Raising a lower bound with T1 and T2 operators, a few at a time: 6 electrons in 6 orbitals of [1.1.1]propellane with its C2–C5 bond stretched to 1.90 Å

[1.1.1]propellane (C₅H₆, SMILES C1C23CC12C3, with its heavy atoms numbered from the left), with its C2–C5 bond stretched from 1.51 to 1.90 Å. Bond lengths in Å: C4–C5 1.43; C1–C4 1.49; C2–C4 1.64. We keep 6 electrons in 6 delocalized RHF/6-31G orbitals, named by their main parts, and freeze the other 30. Filled in the mean field: 1 = σ(C1–C4) + σ(C2–C4–C5), 2 = σ(C1–C4) − σ(C2–C4–C5) − sp(C2), 3 = σ(C1–C4) − σ(C2–C4–C5) + sp(C2). Empty: 4 = sp(C2) + p(C4) − p(C5), 5 = σ*(C2–C4), 6 = σ*(C1–C4).

Let a_p and b_p remove an up and a down electron from orbital p, and E_pq = a_p†a_q + b_p†b_q. Then H = Σ h_pq E_pq + ½ Σ (pq|rs) (E_pq E_rs − δ_qr E_ps) is defined by these rounded integrals, with h_pq = h_qp and (pq|rs) = (qp|rs) = (rs|pq). Any others are set to zero. That can drop small repulsion integrals, apart from their mean field, which we add to h. With that and the rounding, this H is only a model of the active space. Energies are in millihartree.
h11 = −2745, h22 = −2462, h33 = −2197, h44 = −1837, h55 = −2020, h66 = −1752, h12 = −12, h13 = 41, h14 = −91, h15 = −64, h16 = 134, h23 = −19, h24 = 89, h25 = 193, h26 = 40, h34 = 8, h35 = −24, h36 = −17, h45 = 33, h56 = −29
(11|11) = 527, (11|22) = 420, (11|33) = 351, (11|44) = 378, (11|55) = 412, (11|66) = 530, (22|22) = 431, (22|33) = 380, (22|44) = 387, (22|55) = 434, (22|66) = 386, (33|33) = 440, (33|44) = 349, (33|55) = 429, (33|66) = 337, (44|44) = 420, (44|55) = 387, (44|66) = 362, (55|55) = 544, (55|66) = 368, (66|66) = 610
(12|12) = 108, (13|13) = 21, (14|14) = 39, (15|15) = 45, (16|16) = 104, (23|23) = 84, (24|24) = 61, (25|25) = 57, (26|26) = 38, (34|34) = 68, (35|35) = 70, (45|45) = 49, (46|46) = 23, (56|56) = 13
(11|12) = 66, (11|14) = 34, (11|15) = −24, (11|16) = −29, (11|23) = 48, (11|25) = −42, (11|34) = −28, (11|35) = 31, (11|45) = −22, (22|12) = −26, (22|15) = 18, (22|16) = −20, (22|24) = −14, (22|25) = −46, (22|26) = −15, (22|34) = 22, (22|35) = 12, (22|45) = 14, (33|12) = −14, (33|14) = 23, (33|15) = 33, (33|16) = −32, (33|23) = −52, (33|24) = −56, (33|25) = −20, (33|26) = −12, (33|34) = 27, (33|35) = −39, (33|45) = −21, (33|56) = 14, (44|12) = −29, (44|14) = −24, (44|16) = −37, (44|23) = 21, (44|24) = 14, (44|26) = −28, (44|35) = 36, (44|45) = 14, (44|46) = −18, (55|12) = −50, (55|13) = −23, (55|14) = 26, (55|15) = 61, (55|16) = −29, (55|23) = −34, (55|24) = −38, (55|25) = −76, (55|26) = −12, (55|34) = 25, (55|35) = −25, (55|46) = −19, (55|56) = 18, (66|12) = 119, (66|13) = 16, (66|14) = 48, (66|15) = −46, (66|16) = −30, (66|23) = 72, (66|25) = −23, (66|34) = −62, (66|35) = 45, (66|45) = −57, (66|46) = 27
(12|13) = 25, (12|14) = 26, (12|15) = −33, (12|23) = 41, (12|24) = −12, (12|25) = 15, (12|34) = −45, (12|45) = −48, (12|46) = 31, (13|24) = −12, (13|46) = 16, (14|23) = −15, (14|24) = −26, (14|25) = −26, (14|26) = 17, (14|35) = −13, (14|45) = −20, (15|23) = −34, (15|24) = −27, (15|25) = −31, (15|34) = 20, (15|35) = −25, (16|23) = −24, (16|24) = 22, (16|25) = −13, (16|26) = 57, (16|34) = 35, (16|35) = −30, (16|45) = 22, (16|46) = 22, (16|56) = −27, (23|24) = 25, (23|25) = 24, (23|26) = −17, (23|34) = −63, (23|35) = 56, (23|45) = −18, (24|25) = 18, (24|45) = 31, (25|34) = −18, (25|45) = −12, (26|34) = 18, (26|35) = −20, (26|36) = 12, (34|35) = −43, (34|45) = 36, (46|56) = −13

E₀ is the lowest energy of this finite-basis H for 6 electrons with total spin 0. ⟨H⟩ is linear in the moments γ_pq = ⟨E_pq⟩ and Γ(pq|rs) = ⟨E_pq E_rs⟩ − δ_qr γ_ps, the spin-free one- and two-electron reduced density matrices (RDMs). As H is real, we can take the state to be real, with γ_pq = γ_qp and Γ(pq|rs) = Γ(rs|pq) = Γ(qp|sr). Minimizing ⟨H⟩ over all values of the moments that meet a chosen set of necessary conditions is a semidefinite program, and gives a lower bound (the variational 2-RDM method, or bootstrap).

Our operators are the excitations E_pq, the triplet excitations M_pq = √6 b_p†a_q, the singlet pairs S_pq = b_q a_p + b_p a_q, the triplet pairs T_pq = √6 a_q a_p, the hole pairs S† and T†, and c_p = √2 a_p and c†. The square roots only clear fractions. Averaging a state over all directions of its spin leaves γ and Γ unchanged, so we always do so, for trial states too. Then γ and Γ determine the averages of our operators' products, through ⟨a_p†a_q⟩ = γ_pq/2, ⟨a_p†b_r†b_s a_q⟩ = [2Γ(pq|rs) + Γ(ps|rq)]/6 and ⟨a_p†a_r†a_s a_q⟩ = [Γ(pq|rs) − Γ(ps|rq)]/6, and the same with a and b exchanged.

The N-representability conditions that we impose are:
- Sum rules, two for the number of electrons and one for the total spin: Σ γ_pp = 6, Σ_r Γ(pq|rr) = 5γ_pq and Σ_r Γ(pr|rq) = −γ_pq.
- The square O†O has ⟨O†O⟩ ≥ 0 for every real combination O of the operators in a chosen basis, so that their moment matrix ⟨A†B⟩ is positive semidefinite. It has a block for each type of operator, and the constant 1 counts as type E. Complete blocks give the P (S, T), Q (S†, T†) and G (E, M) conditions.

For a cubic operator O, the three-body terms cancel in the anticommutator {O†, O} = O†O + OO†, which we take as its square. So ⟨{O†, O}⟩ ≥ 0 is one more condition on the same moments (Erdahl). Cubic operators in the basis get blocks of their own, with entries ⟨{A†, B}⟩. The blocks Ec and Ma hold the products E_pq c_r (spin 1/2) and M_pq a_r (spin 3/2), and if complete they give the T2 condition. Sc and Ta hold S_pq c_r (spin 1/2) and T_pq a_r (spin 3/2), and give T1. Not all are independent, as S_pq c_r + S_qr c_p + S_rp c_q = 0.

This H is small enough to diagonalize, so we do that first. To make a trial state, we take the main kets of the exact lowest state, and optimize and round their amplitudes. This trial state, which we don't normalize, gives an upper bound. In its kets, pq creates the singlet pair a_p†b_q† + a_q†b_p†, and pp creates a_p†b_p†.
ψ = 500|11 22 33⟩ − 37|11 22 44⟩ − 33|11 22 55⟩ + 28|11 22 45⟩ − 25|11 33 44⟩ − 25|22 33 66⟩ − 20|11 33 55⟩ + 15|12 33 66⟩ − 13|11 33 45⟩ − 12|11 22 34⟩ − 12|22 33 55⟩ + 11|11 24 33⟩ − 11|11 33 66⟩ − 11|12 33 45⟩ − 11|22 33 44⟩ − 10|12 33 44⟩ − 10|12 33 55⟩ − 10|16 22 34⟩ + 8|11 25 34⟩ − 8|13 22 55⟩ − 8|15 22 34⟩ + 8|16 22 35⟩ − 7|11 25 33⟩ + 6|11 26 35⟩ + 6|12 33 46⟩ − 5|11 26 34⟩ + 5|11 44 55⟩ + 4|11 23 66⟩ + 3|11 23 44⟩ + 3|11 25 44⟩ + 3|12 44 55⟩ + 3|14 22 35⟩ + 3|16 25 33⟩ + 2|11 22 36⟩ − 2|11 23 45⟩ − 2|11 23 55⟩ − 2|11 24 55⟩ + 2|14 22 55⟩ + 2|15 22 33⟩ − 2|15 22 44⟩ + 2|22 33 56⟩ + 2|22 44 55⟩ + 2|22 44 66⟩ − 2|22 45 66⟩ + 2|22 55 66⟩ + 2|33 44 66⟩ + 2|33 55 66⟩ + |11 34 55⟩ + |12 34 55⟩ − |12 44 66⟩ + |12 45 66⟩ − |12 55 66⟩ − |14 22 66⟩ + |14 26 55⟩ + |15 22 66⟩ − |15 23 44⟩ + |16 22 45⟩ − |16 23 44⟩ − |16 23 55⟩ + |16 34 55⟩ − |16 35 44⟩ − |22 33 45⟩ − |25 34 66⟩ + |33 45 66⟩
Its energy is U ≈ −9280.863, and its correlation energy, counted from its first ket, is 49. The orbitals hold 1.98, 1.98, 1.96, 0.04, 0.03 and 0.01 electrons. By the gap we mean U minus the lower bound, and by a gain or loss a rise or fall of the lower bound. We also use E₀ to judge our progress and decide when to stop.

We start with every linear and quadratic operator in the basis. The bound is then −9289.01.

At each step we look for single operators or small groups that would rule out the current minimizer, and shortlist them, mainly by cheap estimates that use ψ. We try each candidate by solving again, and keep the one that raises the bound most per operator. Those that we show or work through are picked afterwards: the winner, and a sample that favours large gains and violations. Choices are made before rounding, and ties or very near ties are broken arbitrarily. Gains, losses and computed bounds follow from the rounded gaps, so a very small gain or loss shows as zero. Moments, matrix entries, weights and other diagnostics are each rounded from unrounded values, so they can disagree in the last digits, or show as zero when small. Numbers are computed in floating point unless they are called proved. Proved bounds are rounded outwards, and the windows between them come from the printed numbers, as do percentages. By the minimizer we mean the optimal moments, taken near their analytic centre if they aren't unique.

The dual solution is a certificate: it writes ⟨H⟩ as the bound plus nonnegative terms, such as weighted squares. A term's slack is its value in ψ, so the slacks add up to the gap and show where the bound, or ψ, falls short. In a tight certificate, an operator's square can therefore have a large weight only if the operator nearly annihilates ψ. A certificate's split into squares isn't unique, so squares that we quote in different places can come from different splits.

Step 1. The gap is 8.15. We try 26 candidates, and show 4.
Slack in each block or other part of the certificate, leaving out any that rounds to zero: E 3.3, M 1.9, S 0.9, S† 1.3, T 0.3, T† 0.5.
The off-diagonal moments that lower the minimizer's energy most, relative to ψ, are Γ(16|16) = −0.124 (−0.099 in ψ; coefficient 104 in ⟨H⟩, counting every term with this moment), Γ(24|24) = −0.14 (−0.10 in ψ; coefficient 61 in ⟨H⟩), Γ(15|35) = 0.060 (0.031 in ψ; coefficient −50 in ⟨H⟩) and Γ(15|15) = −0.079 (−0.047 in ψ; coefficient 45 in ⟨H⟩).
Gains from some candidates: M32a5, M43a5 and M53a4 → 0.05; T12a4 and T23a4 → 0.02; T13a5 and T23a4 → 0.12; T15a6 → 0.00.
A larger group can help where its members can't. So when progress is slow, we may also add many of a block's operators at once, and repeatedly drop those that the certificate needs least. Of the groups along the way that are small enough for one step (never over 14) and keep over 15% of the gain that the pruning starts with, we take the one that gains most per operator. Blocks that are hardly violated or lack fewer than four operators are left out. A dash means that the operators added gain too little to be worth pruning, or that pruning left no such group. In blocks Ec, Ma and Sc the pruning starts from only 64 of the missing operators.
block | lowest eigenvalue if complete | missing operators | gain from all | group left by pruning | its gain | per operator
Ec | −0.041 | 216 | 7.56 | – | – | –
Ma | −0.035 | 90 | 6.40 | – | – | –
Sc | −0.046 | 90 | 6.53 | S33c1, S33c2, S35c4, S44c3, S45c1, S45c2, S46c1, S46c2, S55c1, S55c3, S56c1, S66c1, S66c2 | 1.16 | 0.089
Ta | −0.014 | 20 | 1.05 | T14a6, T15a6, T24a6, T25a6, T34a5, T34a6 | 0.38 | 0.063
We keep S33c1, S33c2, S35c4, S44c3, S45c1, S45c2, S46c1, S46c2, S55c1, S55c3, S56c1, S66c1 and S66c2.

Step 2. The gap is 6.99. We try 49 candidates, and show 6.
Terms with most slack, taking at most one from each block: the square of E55 + 0.86 E34 − 0.78 E35 − 3.31 + … with weight 104 has 0.9; the square of S45c2 + 0.83 S56c1 + 0.61 S46c1 + 0.56 S35c4 + … with weight 28 has 0.6; the square of M55 + 0.78 M44 + 0.75 M33 + 0.62 M22 + … with weight 56 has 0.43.
Gains from some candidates: M41a5, M43a5 and M53a5 → 0.12; S14c6, S34c6 and S44c1 → 0.41; S24c3 → 0.14; S25c6 → 0.08; S44c1 → 0.16; S44c2 → 0.14.
We again add many operators at once and prune them. In blocks Ec, Ma and Sc the pruning starts from only 64 of the missing operators.
block | lowest eigenvalue if complete | missing operators | gain from all | group left by pruning | its gain | per operator
Ec | −0.037 | 216 | 6.40 | – | – | –
Ma | −0.031 | 90 | 5.24 | – | – | –
Sc | −0.039 | 77 | 5.37 | S14c5, S14c6, S15c3, S22c3, S23c5, S24c3, S25c1, S25c3, S33c5, S44c1, S44c2, S45c3, S55c2 | 1.68 | 0.13
Ta | −0.014 | 20 | 0.81 | T14a5, T14a6, T15a6, T24a5, T24a6, T25a6, T34a5, T34a6 | 0.49 | 0.061
We keep S44c1.

In tables, O combines the new operators, and perhaps some already in the basis, so that its square has a negative average at the minimizer.

Step 3. The gap is 6.83. We try 48 candidates, and show 6.
The minimizer has γ44 = 0.044 (0.035 in ψ) and Γ(45|54) = −0.004 (0.007 in ψ; coefficient 49 in ⟨H⟩). For A = S45c2, B = S44c2, C = S45c1 and D = S44c1,
⟨{A†, A}⟩ = 4 − 2γ22 − 2γ44 − 2γ55 + Γ(22|44) + Γ(22|55) + 2Γ(44|55) + 2Γ(45|54) = 0.0447
⟨{A†, B}⟩ = −4γ45 + 2Γ(22|45) + 4Γ(44|45) = −0.0457, ⟨{B†, B}⟩ = 8 − 4γ22 − 8γ44 + 4Γ(22|44) + 4Γ(44|44) = 0.0777
⟨{A†, C}⟩ = −2γ12 + Γ(12|44) + Γ(12|55) = 0.0098, ⟨{B†, C}⟩ = 2Γ(12|54) = 0.0121, ⟨{C†, C}⟩ = 4 − 2γ11 − 2γ44 − 2γ55 + Γ(11|44) + Γ(11|55) + 2Γ(44|55) + 2Γ(45|54) = 0.050
⟨{A†, D}⟩ = 2Γ(12|45) = 0.0160, ⟨{B†, D}⟩ = −4γ12 + 4Γ(12|44) = 0.0221, ⟨{C†, D}⟩ = −4γ45 + 2Γ(11|45) + 4Γ(44|45) = −0.0272, ⟨{D†, D}⟩ = 8 − 4γ11 − 8γ44 + 4Γ(11|44) + 4Γ(44|44) = 0.115
So O = A + 0.8B − 0.6C − 0.4D has ⟨{O†, O}⟩ = −0.0057, against 0.012 in ψ.
Adding S44c2 gains 0.17.
Other candidates:
add | O | ⟨{O†, O}⟩ | in ψ | gain
S14c6 | S14c6 − 0.6 S46c2 − 0.4 S44c1 + 0.4 S66c1 − 0.03 S33c1 | −0.0053 | 0.017 | 0.15
S23c1 | S66c1 + 0.5 S66c2 + 0.4 S45c1 − 0.4 S55c1 − 0.06 S33c1 + 0.04 S23c1 | −0.0021 | 0.018 | 0.06
S34c2 | S44c3 − 0.8 S55c3 − 0.7 S34c2 − 0.7 S45c2 − 0.5 S35c4 + 0.3 S44c1 | −0.011 | 0.032 | 0.10
T12a5, T23a5 | T23a5 + 0.4 T12a5 | −0.0050 | 0.010 | 0.03
T14a6, T25a6, T34a6 | T14a6 + 0.4 T34a6 − 0.3 T25a6 | −0.0091 | 0.0043 | 0.10
We keep S44c2. Since S44c2 takes an electron from the nearly empty orbital 4, and its adjoint puts an electron into the nearly full orbital 2, both nearly annihilate ψ, and its square averages to only 0.081 there. The new certificate has S44c2 in the square of S45c2 + 0.89 S46c1 − 0.85 S45c1 + 0.56 S44c2 + …, with weight 13, and its cross terms with S44c2 supply −24 of the coefficient −96 of Γ(12|54) in ⟨H⟩.

Step 4. The gap is 6.66. We try 48 candidates, and show 6.
add | O | ⟨{O†, O}⟩ | in ψ | gain
M41a5, M43a5, M53a4 | M43a5 + 0.9 M53a4 − 0.5 M41a5 | −0.010 | 0.017 | 0.04
S16c4 | S46c1 + 0.8 S16c4 + 0.6 S46c2 − 0.4 S66c1 + 0.3 S44c1 + 0.03 S33c1 | −0.0037 | 0.013 | 0.16
S16c4, S36c4, S66c3 | S16c4 + 0.9 S56c1 + 0.7 S36c4 − 0.5 S55c1 + 0.4 S44c1 − 0.3 S66c3 | −0.013 | 0.030 | 0.48
S24c3 | S24c3 + S44c3 − 0.7 S55c3 − 0.5 S35c4 − 0.5 S45c2 + 0.3 S44c1 | −0.017 | 0.029 | 0.15
S34c2 | S44c3 − 0.8 S55c3 − 0.7 S34c2 − 0.7 S45c2 − 0.5 S35c4 + 0.3 S44c1 | −0.015 | 0.032 | 0.10
S36c4, S66c3 | S56c1 − 0.9 S46c1 + 0.7 S36c4 − 0.5 S55c1 + 0.4 S44c1 − 0.2 S66c3 | −0.010 | 0.030 | 0.34
We keep S36c4 and S66c3. Since S66c3 takes an electron from the nearly empty σ*(C1–C4), and its adjoint puts an electron into the nearly full orbital 3, both nearly annihilate ψ, and its square averages to only 0.18 there. The new certificate has S66c3 in the square of S46c1 − 0.53 S36c4 − 0.5 S56c1 + 0.17 S66c3 + …, with weight 28, and its cross terms with S66c3 supply 19 of the coefficient 32 of Γ(13|46) in ⟨H⟩.

Step 5. The gap is 6.32. We try 48 candidates, and show 6.
The minimizer has Γ(44|55) = 0.031 (0.013 in ψ) and Γ(55|55) = 0.024 (0.016 in ψ). For A = M53a5, B = M43a5 and C = M41a5,
⟨{A†, A}⟩ = 3γ55 − Γ(33|55) − 2Γ(35|53) − 3Γ(55|55) = 0.031
⟨{A†, B}⟩ = 3γ45 − 2Γ(33|45) − Γ(34|53) − 3Γ(45|55) = −0.0338, ⟨{B†, B}⟩ = 3γ44 − 2Γ(33|44) + Γ(33|55) − Γ(34|43) − Γ(35|53) − 2Γ(44|55) − Γ(45|54) = 0.050
⟨{A†, C}⟩ = −2Γ(13|54) − Γ(14|53) = 0.0080, ⟨{B†, C}⟩ = −2Γ(13|44) + Γ(13|55) − Γ(14|43) − Γ(15|53) = 0.024, ⟨{C†, C}⟩ = 3γ44 − 2Γ(11|44) + Γ(11|55) − Γ(14|41) − Γ(15|51) − 2Γ(44|55) − Γ(45|54) = 0.042
So O = A + 0.9B − 0.6C has ⟨{O†, O}⟩ = −0.010, against 0.016 in ψ.
Adding M41a5, M43a5 and M53a5 gains 0.02, though none of them helps alone.
Other candidates:
add | O | ⟨{O†, O}⟩ | in ψ | gain
S16c4 | S16c4 − 0.7 S66c1 + 0.4 S36c4 − 0.4 S66c2 + 0.2 S44c1 − 0.2 S66c3 | −0.0012 | 0.015 | 0.14
S24c3 | S24c3 − 0.7 S35c4 + 0.7 S44c3 − 0.6 S55c3 − 0.5 S45c2 − 0.5 S46c2 | −0.013 | 0.020 | 0.16
S34c2 | S44c3 − 0.8 S55c3 − 0.7 S34c2 − 0.7 S45c2 − 0.6 S35c4 + 0.3 S44c1 | −0.013 | 0.031 | 0.11
T12a4, T23a5, T23a6 | T23a5 − 0.5 T12a4 + 0.4 T23a6 | −0.0042 | 0.0090 | 0.01
T14a6, T24a6, T35a6 | T14a6 + 0.5 T24a6 + 0.2 T35a6 | −0.0035 | 0.0034 | 0.01
We keep S24c3. The new certificate has S24c3 in the square of S45c2 + 0.73 S35c4 + 0.48 S66c1 − 0.36 S24c3 + …, with weight 31, and its cross terms with S24c3 supply 22 of the coefficient 72 of Γ(34|45) in ⟨H⟩.

Step 6. The gap is 6.16. We try 48 candidates, and show 7.
The minimizer has γ44 = 0.043 (0.035 in ψ) and γ66 = 0.018 (0.014 in ψ). For A = S14c6, B = S24c6, C = S34c6 and D = S44c1,
⟨{A†, A}⟩ = 4 − 2γ11 − 2γ44 − 2γ66 + 2Γ(11|44) + Γ(11|66) + 2Γ(14|41) + Γ(44|66) = 0.0083
⟨{A†, B}⟩ = −2γ12 + 2Γ(12|44) + Γ(12|66) + 2Γ(14|42) = −0.0064, ⟨{B†, B}⟩ = 4 − 2γ22 − 2γ44 − 2γ66 + 2Γ(22|44) + Γ(22|66) + 2Γ(24|42) + Γ(44|66) = 0.0185
⟨{A†, C}⟩ = −2γ13 + 2Γ(13|44) + Γ(13|66) + 2Γ(14|43) = −0.0035, ⟨{B†, C}⟩ = −2γ23 + 2Γ(23|44) + Γ(23|66) + 2Γ(24|43) = −0.0211, ⟨{C†, C}⟩ = 4 − 2γ33 − 2γ44 − 2γ66 + 2Γ(33|44) + Γ(33|66) + 2Γ(34|43) + Γ(44|66) = 0.056
⟨{A†, D}⟩ = 2γ46 + 2Γ(14|61) − 2Γ(44|46) = 0.0062, ⟨{B†, D}⟩ = 2Γ(16|42) = 0.0055, ⟨{C†, D}⟩ = 2Γ(16|43) = 0.035, ⟨{D†, D}⟩ = 8 − 4γ11 − 8γ44 + 4Γ(11|44) + 4Γ(44|44) = 0.107
So O = A + B + 0.6C − 0.3D has ⟨{O†, O}⟩ = −0.0054, against 0.023 in ψ.
Adding S14c6, S24c6 and S34c6 gains 0.39, and separately they gain 0.15, 0.10 and 0.09.
Other candidates:
add | O | ⟨{O†, O}⟩ | in ψ | gain
S14c6 | S14c6 − 0.5 S46c2 − 0.4 S44c1 + 0.4 S66c1 − 0.2 S36c4 − 0.03 S33c1 | −0.0036 | 0.016 | 0.15
S16c4 | S46c1 + 0.8 S16c4 + 0.5 S46c2 − 0.4 S66c1 + 0.3 S44c1 + 0.03 S33c1 | −0.0023 | 0.012 | 0.15
S22c4, S25c3 | S25c3 − 0.5 S44c2 − 0.35 S44c3 − 0.3 S46c2 + 0.2 S22c4 − 0.03 S33c2 | −0.0019 | 0.026 | 0.07
S24c6, S34c6 | S24c6 + 0.9 S34c6 − 0.8 S44c1 − 0.5 S44c3 + 0.5 S55c1 + 0.4 S45c2 | −0.012 | 0.040 | 0.24
S34c6 | S44c1 + S46c2 − 0.9 S34c6 − 0.6 S55c1 + 0.5 S44c3 − 0.3 S45c2 | −0.0079 | 0.050 | 0.09
T14a5, T14a6, T35a6 | T14a6 + 0.5 T35a6 − 0.4 T14a5 | −0.0052 | 0.0090 | 0.03
We keep S14c6.

Step 7. The gap is 6.01. We try 48 candidates, and show 8.
Off the diagonal, the energy is lowered most by Γ(24|33) = 0.110 (0.082 in ψ; coefficient −112 in ⟨H⟩), γ16 = −0.004 (0.001 in ψ; coefficient 268 in ⟨H⟩) and Γ(16|16) = −0.114 (−0.099 in ψ; coefficient 104 in ⟨H⟩).
The minimizer has γ44 = 0.043 (0.035 in ψ) and Γ(22|33) = 3.864 (3.880 in ψ). For A = T23a4, B = T23a6 and C = T12a4,
⟨{A†, A}⟩ = 6 − 3γ22 − 3γ33 − 3γ44 + Γ(22|33) + Γ(22|44) − Γ(23|32) − Γ(24|42) + Γ(33|44) − Γ(34|43) = 0.0025
⟨{A†, B}⟩ = −3γ46 + Γ(22|46) − Γ(24|62) + Γ(33|46) − Γ(34|63) = −0.0077, ⟨{B†, B}⟩ = 6 − 3γ22 − 3γ33 − 3γ66 + Γ(22|33) + Γ(22|66) − Γ(23|32) − Γ(26|62) + Γ(33|66) − Γ(36|63) = 0.029
⟨{A†, C}⟩ = 3γ13 + Γ(12|23) − Γ(13|22) − Γ(13|44) + Γ(14|43) = 0.011, ⟨{B†, C}⟩ = −Γ(13|46) + Γ(16|43) = 0.028, ⟨{C†, C}⟩ = 6 − 3γ11 − 3γ22 − 3γ44 + Γ(11|22) + Γ(11|44) − Γ(12|21) − Γ(14|41) + Γ(22|44) − Γ(24|42) = 0.067
So O = A + 0.5B − 0.3C has ⟨{O†, O}⟩ = −0.0069, against 0.015 in ψ.
Adding T12a4, T23a4 and T23a6 gains 0.02, though none of them helps alone.
Other candidates:
add | O | ⟨{O†, O}⟩ | in ψ | gain
S23c6, S24c6, S34c6 | S24c6 + 0.8 S34c6 − 0.7 S44c1 − 0.5 S23c6 + 0.5 S55c1 − 0.3 S44c3 | −0.0051 | 0.036 | 0.30
S24c6 | (no short one found with round coefficients and a sizeable violation) | – | – | 0.14
S24c6, S34c6 | S24c6 + S34c6 − 0.8 S44c1 − 0.5 S44c3 + 0.5 S55c1 + 0.4 S45c2 | −0.0073 | 0.042 | 0.24
S34c6 | S44c1 + S46c2 − 0.9 S34c6 − 0.7 S55c1 + 0.5 S44c3 − 0.3 S45c2 | −0.0065 | 0.051 | 0.07
S36c5 | S36c4 − 0.9 S36c5 − 0.4 S14c6 − 0.3 S45c2 + 0.2 S44c1 | −0.0057 | 0.014 | 0.07
S45c3 | S44c3 − 0.8 S45c3 − 0.5 S35c4 + 0.4 S24c3 + 0.4 S44c2 − 0.4 S55c3 | −0.0051 | 0.015 | 0.08
T14a5, T14a6, T35a6 | T14a6 − 0.5 T14a5 + 0.5 T35a6 | −0.0055 | 0.0095 | 0.02
We keep S24c6.

Step 8. The gap is 5.87. We try 52 candidates, and show 8.
Slack by part: E 2.0, M 1.1, S 0.5, S† 0.8, T 0.1, T† 0.3, Sc 1.1.
The minimizer has γ66 = 0.018 (0.014 in ψ) and γ44 = 0.043 (0.035 in ψ). For A = T12a6, B = T34a6 and C = T35a6,
⟨{A†, A}⟩ = 6 − 3γ11 − 3γ22 − 3γ66 + Γ(11|22) + Γ(11|66) − Γ(12|21) − Γ(16|61) + Γ(22|66) − Γ(26|62) = 0.001
⟨{A†, B}⟩ = Γ(13|24) − Γ(14|23) = 0.005, ⟨{B†, B}⟩ = 6 − 3γ33 − 3γ44 − 3γ66 + Γ(33|44) + Γ(33|66) − Γ(34|43) − Γ(36|63) + Γ(44|66) − Γ(46|64) = 0.046
⟨{A†, C}⟩ = Γ(13|25) − Γ(15|23) = −0.007, ⟨{B†, C}⟩ = −3γ45 + Γ(33|45) − Γ(34|53) + Γ(45|66) − Γ(46|65) = 0.056, ⟨{C†, C}⟩ = 6 − 3γ33 − 3γ55 − 3γ66 + Γ(33|55) + Γ(33|66) − Γ(35|53) − Γ(36|63) + Γ(55|66) − Γ(56|65) = 0.067
So O = A − 0.8B + 0.7C has ⟨{O†, O}⟩ = −0.017, against 0.0058 in ψ.
Adding T12a6, T34a6 and T35a6 gains 0.09, though none of them helps alone.
Other candidates:
add | O | ⟨{O†, O}⟩ | in ψ | gain
M11a2, M42a6, M61a6 | M61a6 + 0.3 M11a2 − 0.3 M42a6 | −0.0066 | 0.0030 | 0.17
S26c5 | (no short one found with round coefficients and a sizeable violation) | – | – | 0.10
S33c5 | S44c3 − 0.7 S55c3 + 0.4 S24c3 − 0.3 S33c5 + 0.25 S44c1 − 0.03 S33c2 | −0.0021 | 0.028 | 0.07
S34c6 | S44c1 + S46c2 − 0.8 S34c6 + 0.6 S44c3 − 0.6 S55c1 + 0.4 S35c4 | −0.0093 | 0.054 | 0.10
S36c5 | S36c4 − 0.9 S36c5 − 0.3 S14c6 − 0.2 S45c2 − 0.02 S33c1 | −0.0051 | 0.014 | 0.10
S45c3 | S44c3 − 0.8 S45c3 − 0.4 S35c4 − 0.4 S55c3 + 0.3 S24c3 + 0.3 S44c2 | −0.0054 | 0.013 | 0.08
S46c3 | S46c2 + 0.9 S44c1 + 0.7 S36c4 + 0.7 S46c3 − 0.6 S55c1 + 0.4 S44c3 | −0.0042 | 0.043 | 0.10
We keep S26c5. The new certificate has S26c5 in the square of S46c1 + 0.89 S26c5 − 0.77 S45c1 + 0.72 S14c6 + …, with weight 12, and its cross terms with S26c5 supply −16 of the coefficient −96 of Γ(12|45) in ⟨H⟩.

Step 9. The gap is 5.77. We try 31 candidates, and show 6.
The minimizer has Γ(33|66) = 0.018 (0.024 in ψ) and γ44 = 0.043 (0.035 in ψ). For A = S36c4, B = S36c5, C = S45c2 and D = S33c1,
⟨{A†, A}⟩ = 4 − 2γ33 − 2γ44 − 2γ66 + Γ(33|44) + 2Γ(33|66) + 2Γ(36|63) + Γ(44|66) = 0.0318
⟨{A†, B}⟩ = −2γ45 + Γ(33|45) + Γ(45|66) = 0.0353, ⟨{B†, B}⟩ = 4 − 2γ33 − 2γ55 − 2γ66 + Γ(33|55) + 2Γ(33|66) + 2Γ(36|63) + Γ(55|66) = 0.0403
⟨{A†, C}⟩ = −Γ(23|56) − Γ(26|53) = 0.0072, ⟨{B†, C}⟩ = −Γ(23|46) − Γ(26|43) = −0.0056, ⟨{C†, C}⟩ = 4 − 2γ22 − 2γ44 − 2γ55 + Γ(22|44) + Γ(22|55) + 2Γ(44|55) + 2Γ(45|54) = 0.045
⟨{A†, D}⟩ = 2Γ(14|36) = 0.09, ⟨{B†, D}⟩ = 2Γ(15|36) = −0.07, ⟨{C†, D}⟩ = 0, ⟨{D†, D}⟩ = 8 − 4γ11 − 8γ33 + 4Γ(11|33) + 4Γ(33|33) = 7.76
So O = A − 0.9B − 0.3C − 0.02D has ⟨{O†, O}⟩ = −0.0054, against 0.015 in ψ.
Adding S36c5 gains 0.13.
Other candidates:
add | O | ⟨{O†, O}⟩ | in ψ | gain
S15c6 | S15c6 − 0.9 S14c6 − 0.6 S26c5 − 0.5 S46c1 − 0.4 S24c6 − 0.3 S66c3 | −0.0039 | 0.010 | 0.20
S16c5 | S16c5 + 0.9 S14c6 + 0.5 S26c5 + 0.5 S56c1 + 0.4 S24c6 + 0.24 S66c3 | −0.0017 | 0.011 | 0.20
S22c5, S25c3 | S25c3 − 0.4 S44c2 − 0.4 S45c2 − 0.4 S46c2 − 0.3 S22c5 − 0.3 S44c3 | −0.0039 | 0.027 | 0.14
S34c6 | S46c2 + 0.9 S44c1 − 0.7 S34c6 − 0.6 S55c1 + 0.5 S44c3 + 0.4 S35c4 | −0.0018 | 0.043 | 0.09
T12a4, T12a5, T34a5 | T12a5 − T34a5 + 0.8 T12a4 | −0.025 | 0.0088 | 0.11
We keep S15c6. The new certificate has S15c6 in the square of S46c1 + 0.67 S14c6 − 0.61 S15c6 + 0.58 S26c5 + …, with weight 35, and its cross terms with S15c6 supply −14 of the coefficient −44 of Γ(11|45) in ⟨H⟩.

Step 10. The gap is 5.57. We try 48 candidates, and show 7.
add | O | ⟨{O†, O}⟩ | in ψ | gain
M41a5, M43a5, M53a5 | M53a5 + 0.9 M43a5 − 0.6 M41a5 | −0.0046 | 0.016 | 0.01
S11c4 | (no short one found with round coefficients and a sizeable violation) | – | – | 0.16
S25c3, S33c5 | S44c3 − 0.9 S25c3 − 0.7 S55c3 − 0.4 S33c5 + 0.2 S44c1 − 0.02 S33c2 | −0.0086 | 0.035 | 0.12
S33c4, S33c5 | S33c5 − S44c3 − 0.8 S33c4 + 0.8 S45c2 + 0.8 S55c3 − 0.3 S44c1 | −0.016 | 0.042 | 0.13
S55c2 | S44c2 − 0.6 S55c2 − 0.5 S44c1 + 0.5 S55c1 + 0.03 S33c2 | −0.0063 | 0.014 | 0.11
T12a4, T12a5, T34a5 | T34a5 − 0.8 T12a5 − 0.7 T12a4 | −0.019 | 0.0058 | 0.08
T12a6, T34a6, T35a6 | T12a6 − 0.8 T34a6 + 0.7 T35a6 | −0.019 | 0.0058 | 0.08
We keep S11c4.

Step 11. The gap is 5.41. We try 48 candidates, and show 7.
add | O | ⟨{O†, O}⟩ | in ψ | gain
M32a5, M43a5, M53a4 | M43a5 + 0.9 M53a4 + 0.3 M32a5 | −0.0056 | 0.0085 | 0.01
S25c3, S33c5 | S25c3 − 0.6 S44c3 − 0.5 S35c4 + 0.3 S33c5 − 0.3 S44c1 + 0.2 S55c1 | −0.0049 | 0.029 | 0.12
S25c4 | S25c4 + 0.4 S36c4 + 0.38 S44c1 − 0.35 S44c2 + 0.3 S44c3 + 0.02 S33c1 | −0.00071 | 0.011 | 0.03
S33c5, S34c1 | S44c3 − 0.8 S55c3 + 0.6 S24c3 − 0.4 S33c5 + 0.4 S34c1 − 0.03 S33c2 | −0.0025 | 0.026 | 0.12
S46c5 | (no short one found with round coefficients and a sizeable violation) | – | – | 0.11
S55c2 | S44c2 − 0.6 S55c2 − 0.5 S44c1 + 0.5 S55c1 + 0.04 S33c2 | −0.0066 | 0.014 | 0.11
T12a4, T12a5, T34a5 | T34a5 − 0.9 T12a5 − 0.8 T12a4 | −0.021 | 0.0074 | 0.07
We keep S46c5.

Step 12. The gap is 5.30. We try 51 candidates, and show 6.
add | O | ⟨{O†, O}⟩ | in ψ | gain
S23c5, S33c5, S34c2 | S44c3 − 0.8 S55c3 − 0.6 S34c2 + 0.5 S23c5 − 0.4 S33c5 − 0.04 S33c2 | −0.0073 | 0.028 | 0.13
S33c4, S33c5, S34c1 | S33c5 − 0.8 S44c3 − 0.7 S33c4 + 0.7 S55c3 + 0.6 S45c2 − 0.3 S34c1 | −0.016 | 0.034 | 0.24
S33c5, S34c2 | S44c3 − 0.8 S55c3 − 0.5 S34c2 − 0.4 S33c5 + 0.2 S44c1 − 0.04 S33c2 | −0.0083 | 0.029 | 0.11
S36c5 | S36c4 − 0.9 S36c5 − 0.3 S45c2 + 0.2 S44c1 + 0.02 S46c5 | −0.0036 | 0.012 | 0.09
S55c2 | S44c2 − 0.6 S55c2 − 0.5 S44c1 + 0.5 S55c1 + 0.03 S33c2 | −0.0095 | 0.014 | 0.12
T12a4, T12a5, T34a5 | T12a5 − T34a5 + 0.8 T12a4 | −0.023 | 0.0088 | 0.07
We keep S55c2.

Step 13. The gap is 5.18. We try 32 candidates, and show 4.
Terms with most slack: the square of E55 + 0.81 E34 − 0.8 E35 − 3.17 + … with weight 94 has 0.7; the square of S56c1 + 0.91 S45c2 + 0.54 S35c4 − 0.44 S45c1 + … with weight 37 has 0.39; the square of M55 + 0.89 M33 + 0.83 M44 + 0.62 M22 + … with weight 77 has 0.37.
add | O | ⟨{O†, O}⟩ | in ψ | gain
S13c2 | S44c2 − S55c2 + 0.6 S55c1 − 0.5 S44c1 + 0.08 S13c2 | −0.010 | 0.023 | 0.20
S24c1, S33c5, S34c1 | S56c1 − 0.5 S34c1 − 0.4 S24c1 − 0.4 S45c1 + 0.3 S36c4 + 0.15 S33c5 | −0.0025 | 0.024 | 0.23
S33c5 | S44c2 − 0.7 S55c2 − 0.5 S44c1 + 0.5 S55c1 + 0.3 S33c5 + 0.03 S33c2 | −0.0044 | 0.011 | 0.07
T34a6, T35a6 | T34a6 − 0.8 T35a6 | −0.0023 | 0.0085 | 0.00
We keep S13c2.

Step 14. The gap is 4.98. We try 48 candidates, and show 8.
add | O | ⟨{O†, O}⟩ | in ψ | gain
M41a5, M43a5, M53a5 | M53a5 + 0.8 M43a5 − 0.5 M41a5 | −0.0026 | 0.012 | 0.00
S24c5, S33c5, S34c1 | S24c5 + 0.5 S45c2 − 0.3 S33c5 − 0.3 S36c4 − 0.2 S55c3 + 0.1 S34c1 | −0.0033 | 0.0075 | 0.28
S25c3 | S25c3 − 0.5 S35c4 + 0.4 S55c2 − 0.4 S55c3 − 0.3 S44c2 | −0.0049 | 0.018 | 0.08
S33c4, S33c5, S34c1 | S33c5 − 0.8 S44c3 − 0.7 S33c4 + 0.7 S55c3 − 0.4 S34c1 + 0.05 S33c2 | −0.0056 | 0.038 | 0.28
S33c6, S35c2, S35c6 | S35c2 + 0.6 S44c2 − 0.6 S55c2 + 0.5 S46c2 − 0.3 S35c6 + 0.2 S33c6 | −0.0084 | 0.030 | 0.15
S35c2 | S35c2 + 0.8 S44c2 + 0.7 S46c2 − 0.7 S55c2 + 0.4 S36c4 + 0.05 S13c2 | −0.010 | 0.044 | 0.04
S36c5 | S36c4 − 0.9 S36c5 − 0.4 S14c6 − 0.3 S45c2 + 0.2 S44c1 + 0.02 S46c5 | −0.0042 | 0.012 | 0.11
T12a4, T12a5, T34a5 | T34a5 − 0.8 T12a5 − 0.7 T12a4 | −0.015 | 0.0058 | 0.04
We keep S36c5. The new certificate has S36c5 in the square of S36c5 − 0.82 S46c1 − 0.8 S36c4 − 0.75 S26c5 + …, with weight 12, and its cross terms with S36c5 supply 38 of the coefficient 66 of γ45 in ⟨H⟩.

Steps 15 to 25, showing only what we keep:
step | gap | add | O | ⟨{O†, O}⟩ | in ψ | gain
15 | 4.87 | S14c3, S24c5, S33c5 | S24c3 + S24c5 + S44c3 − 0.9 S14c3 − 0.8 S33c5 − 0.8 S55c3 | −0.015 | 0.045 | 0.37
16 | 4.50 | S14c5 | S24c5 − 0.7 S14c5 − 0.3 S33c5 + 0.3 S45c2 − 0.3 S55c3 − 0.03 S33c1 | −0.0030 | 0.0060 | 0.13
17 | 4.37 | S22c5, S25c1, S25c3 | S25c3 − 0.4 S25c1 − 0.3 S55c3 − 0.2 S22c5 + 0.2 S33c5 + 0.2 S55c1 | −0.0060 | 0.016 | 0.30
18 | 4.07 | S23c5 | S23c5 − 0.8 S25c3 + 0.5 S25c1 + 0.3 S22c5 − 0.3 S33c5 + 0.2 S44c3 | −0.0029 | 0.020 | 0.09
19 | 3.98 | S13c6 | (no short one found with round coefficients and a sizeable violation) | – | – | 0.10
20 | 3.88 | S44c5 | (no short one found with round coefficients and a sizeable violation) | – | – | 0.11
21 | 3.77 | S15c3 | (no short one found with round coefficients and a sizeable violation) | – | – | 0.09
22 | 3.68 | S34c5 | S34c5 − 0.5 S23c5 + 0.4 S44c3 + 0.3 S44c2 − 0.24 S44c1 − 0.03 S44c5 | −0.0011 | 0.0090 | 0.11
23 | 3.57 | S22c3 | (no short one found with round coefficients and a sizeable violation) | – | – | 0.13
24 | 3.44 | S11c3 | (no short one found with round coefficients and a sizeable violation) | – | – | 0.16
25 | 3.28 | S33c4 | (no short one found with round coefficients and a sizeable violation) | – | – | 0.08

Step 26. The gap is 3.20. We try 49 candidates, and show 6.
Off the diagonal, the energy is lowered most by Γ(24|33) = 0.092 (0.082 in ψ; coefficient −112 in ⟨H⟩), Γ(16|16) = −0.108 (−0.099 in ψ; coefficient 104 in ⟨H⟩), Γ(16|24) = −0.040 (−0.023 in ψ; coefficient 44 in ⟨H⟩) and Γ(24|24) = −0.110 (−0.098 in ψ; coefficient 61 in ⟨H⟩).
Gains from some candidates: S13c4 and S23c4 → 0.16; S22c6, S26c1 and S46c3 → 0.25; S23c1 → 0.07; S24c1 → 0.05; S35c1 → 0.08; T12a4, T12a5 and T34a5 → 0.07.
We again add many operators at once and prune them. In blocks Ec and Ma the pruning starts from only 64 of the missing operators.
block | lowest eigenvalue if complete | missing operators | gain from all | group left by pruning | its gain | per operator
Ec | −0.022 | 216 | 2.61 | – | – | –
Ma | −0.017 | 90 | 1.56 | – | – | –
Sc | −0.015 | 48 | 1.58 | S11c6, S12c6, S22c6, S26c1 | 0.34 | 0.085
Ta | −0.010 | 20 | 0.23 | T12a6, T34a6, T35a6 | 0.07 | 0.023
We keep S11c6, S12c6, S22c6 and S26c1.

Step 27, showing only what we keep:
step | gap | add | O | ⟨{O†, O}⟩ | in ψ | gain
27 | 2.855 | S35c6 | (no short one found with round coefficients and a sizeable violation) | – | – | 0.094

At steps 8, 17 and 27 we also tried adding many operators at once and pruning them, but got no better small group. With 47 operators added, the bound is −9283.624 and the gap is 2.761. We stop here to keep the program small.

Gains from completing one block: Ec → 2.174; Ma → 1.139; Sc → 1.139; Ta → 0.124.
Completing every cubic block would leave a gap of 0.586.

Call an orbital full if it holds over 1.5 electrons in ψ, empty if under 0.5, and otherwise half-full. This is what the bound loses when a whole class of operators is taken out of the basis, leaving aside the constant and any linear operators:
block | takes electrons from | puts them into | operators | loss
Sc | full, full, full | – | 5 | 0.96
Sc | empty, full, full | – | 15 | 1.92
Sc | empty, empty, full | – | 25 | 3.90
Sc | empty, empty, empty | – | 2 | 0.32

The sum-of-squares certificate for the conditions that we chose, rounded to rational numbers and verified in exact arithmetic, proves E₀ ≥ −9283.625. These are some of its main squares:
weight | operator | slack
71 | S46c1 + 0.48 S26c5 + 0.37 S14c6 − 0.34 S15c6 + … | 0.19
42 | S56c1 + 0.68 S45c2 − 0.47 S46c2 − 0.4 S34c5 + … | 0.19
38 | S35c4 + 0.63 S34c5 + 0.45 S45c2 + 0.43 S66c1 + … | 0.14
35 | S24c5 − 0.75 S14c5 + 0.36 S23c5 + 0.32 S24c3 + … | 0.18
24 | S25c3 − 0.59 S15c3 − 0.52 S23c5 + 0.47 S12c6 + … | 0.16
18 | S14c6 − 0.64 S15c6 − 0.47 S46c2 + 0.44 S26c5 + … | 0.11

With the trial state, we have proved −9283.625 ≤ E₀ ≤ −9280.863, a window of 2.762, or 5.6% of ψ's correlation energy. Our earlier diagonalization gave E₀ ≈ −9281.292, so the lower bound is off by 2.333 and the upper by 0.429.